Ground-state bootstrap of a triangle of double wells

On the whole of ℝ³, with ħ = 1, H = ½(p_x² + p_y² + p_z²) + V and
  V = −0.5(x² + y² + z²) + 0.1(x⁴ + y⁴ + z⁴) + x²y² + [(x² − z²)² + (y² − z²)²].
Bound the ground energy E₀ on both sides.

Bounds, including derived ones, are rounded outwards (lower ones down, upper ones up). Widths, growth factors and percentages come from the printed numbers, and keep two significant digits.

Expanded, V = 1.1x⁴ + x²y² − 2x²z² + 1.1y⁴ − 2y²z² + 2.1z⁴ − 0.5x² − 0.5y² − 0.5z². The ground state is invariant under z → −z, y → −y, x → −x and (x, y) → (y, x). The partial derivatives of V are
  V_x = 4.4x³ + 2xy² − 4xz² − x
  V_y = 2x²y + 4.4y³ − 4yz² − y
  V_z = −4x²z − 4y²z + 8.4z³ − z
Stationarity, ⟨[H, O]⟩ = 0, gives
  O = xp_x: ⟨p_x²⟩ = 4.4⟨x⁴⟩ + 2⟨x²y²⟩ − 4⟨x²z²⟩ − ⟨x²⟩
  O = zp_z: ⟨p_z²⟩ = −4⟨x²z²⟩ − 4⟨y²z²⟩ + 8.4⟨z⁴⟩ − ⟨z²⟩
So E₀ = ⟨ε⟩, with ε = 3.3x⁴ + 3x²y² − 6x²z² + 3.3y⁴ − 6y²z² + 6.3z⁴ − x² − y² − z².

Every state has ⟨O†O⟩ ≥ 0, and the ground state also has ⟨O†[H, O]⟩ ≥ 0, as O cannot lower its energy. For O = ∂_x + W, with a polynomial W, these are ⟨P⟩ ≥ 0 and ⟨N⟩ ≥ 0, where
  P = xV_x + W² − W_x, N = ½V_xx − 2WV_x + 0.5|∇W|², and likewise in the other variables.

From below:
  O = ∂_x + 0.6x: P₁ = 4.4x⁴ + 2x²y² − 4x²z² − 0.64x² − 0.6
  O = ∂_y + 0.6y: P₂ = 2x²y² + 4.4y⁴ − 4y²z² − 0.64y² − 0.6
  O = ∂_z + 0.6z: P₃ = −4x²z² − 4y²z² + 8.4z⁴ − 0.64z² − 0.6
  ε − 0.5P₁ − 0.5P₂ − 0.5P₃ = 1.1x⁴ + x²y² − 2x²z² + 1.1y⁴ − 2y²z² + 2.1z⁴ − 0.68x² − 0.68y² − 0.68z² + 0.9
This equals 0 + vᵀGv, where the positive pivots of G's Gaussian elimination show that it is a sum of squares:
  v = (z², y², x², 1), G = [2.1, −1, −1, −0.34; −1, 1.1, 0.5, −0.34; −1, 0.5, 1.1, −0.34; −0.34, −0.34, −0.34, 0.9], pivots ≈ 2.1, 0.62, 0.62, 0.067
Hence E₀ ≥ 0.

From above:
  O = ∂_x + 3.7x: N₄ = −32.56x⁴ − 14.8x²y² + 29.6x²z² + 14x² + y² − 2z² + 6.345
  O = ∂_y + 3.7y: N₅ = −14.8x²y² − 32.56y⁴ + 29.6y²z² + x² + 14y² − 2z² + 6.345
  O = ∂_z + 5.4z: N₆ = 43.2x²z² + 43.2y²z² − 90.72z⁴ − 2x² − 2y² + 23.4z² + 14.08
  −ε − 0.12N₄ − 0.12N₅ − 0.079N₆ = 0.6072x⁴ + 0.552x²y² − 0.9648x²z² + 0.6072y⁴ − 0.9648y²z² + 0.86688z⁴ − 0.642x² − 0.642y² − 0.3686z² − 2.63512
This equals −3.8 + vᵀGv:
  v = (z², y², x², 1), G = [0.86688, −0.4824, −0.4824, −0.1843; −0.4824, 0.6072, 0.276, −0.321; −0.4824, 0.276, 0.6072, −0.321; −0.1843, −0.321, −0.321, 1.16488], pivots ≈ 0.87, 0.34, 0.34, 0.090
Hence E₀ ≤ 3.8.

Give weight 1 to x, y and z and weight 2 to each momentum. Both conditions, for all O up to a total weight, and stationarity, for products of two such O, form a semidefinite program in the moments. Its least and greatest ⟨H⟩ bound E₀, and its duals are checked exactly. The width between the bounds is relative to the zero-point energy, E₀ − min V ≈ 1.99.

constraints | free moments | lower | upper | width | seconds
⟨V⟩ with position moments only | 6 | −0.4504 | none | — | 0.03
weight 2, without ⟨O†[H, O]⟩ ≥ 0 | 6 | 0.06 | none | — | 0.05
weight 2 (13 operators) | 6 | 0.06 | 3.68 | 1.8 | 0.08
weight 3 (32 operators) | 14 | 1.506 | 1.91 | 0.20 | 0.2
weight 4 (71 operators) | 27 | 1.5342 | 1.561 | 0.013 | 0.4
weight 5 (140 operators) | 49 | 1.535416 | 1.53569 | 1.4×10⁻⁴ | 1
weight 6 (259 operators) | 81 | 1.53544386 | 1.5354473 | 1.7×10⁻⁶ | 6
weight 7 (448 operators) | 131 | 1.53544467 | 1.53544472 | 2.5×10⁻⁸ | 39

Trial states give E₀ ≤ 1.572 (Hartree product) and E₀ ≤ 1.53544473 (24 oscillator states a variable). The bootstrap's upper bound passes the first at weight 4.

With constraints left out at weight 5, each bound's distance from the opposite end of the best interval, [1.53544467, 1.53544472], grows by the factor in brackets:

restriction | lower | upper
no product of two momenta | 1.53476 (×24) | 1.5426 (×29)
⟨O†O⟩ only without momenta | 1.5304 (×180) | 1.552 (×67)
⟨O†[H, O]⟩ ≥ 0 only to weight 4, stationarity kept | 1.5342 (×43) | 1.561 (×100)
no O of weight 5 acts on x or y | 1.53445 (×35) | 1.551 (×63)
no O of weight 5 acts on z | 1.53459 (×30) | 1.553 (×72)

The same constraints bound other means. The further columns are uncertified.

mean of | certified at weight 5 | a loose optimum at weight 2, without ⟨O†[H, O]⟩ ≥ 0 | Hartree product state
x² | [0.35425, 0.35434] | 0.7835 | 0.34
z² | [0.33127, 0.33139] | 0.90 | 0.31
x²y² | [0.11895, 0.11913] | 0.61 | 0.12
y²z² | [0.13691, 0.13702] | 0.71 | 0.11
x⁴ | [0.32448, 0.32458] | 0.6139 | 0.30
p_x² | [0.76381, 0.76393] | 0.32 | 0.78

The loose optimum has ⟨x⁴⟩/⟨x²⟩² = 1.00, as if |x| took a single value, while the true ratio is in [2.584, 2.587]. The covariance of x² and y² is in [−0.00661, −0.00636], so they are anticorrelated. A Gaussian with variances 0.31, 0.31 and 0.27 gives E₀ ≤ 1.680, above the best upper bound by 7.3% of the zero-point energy.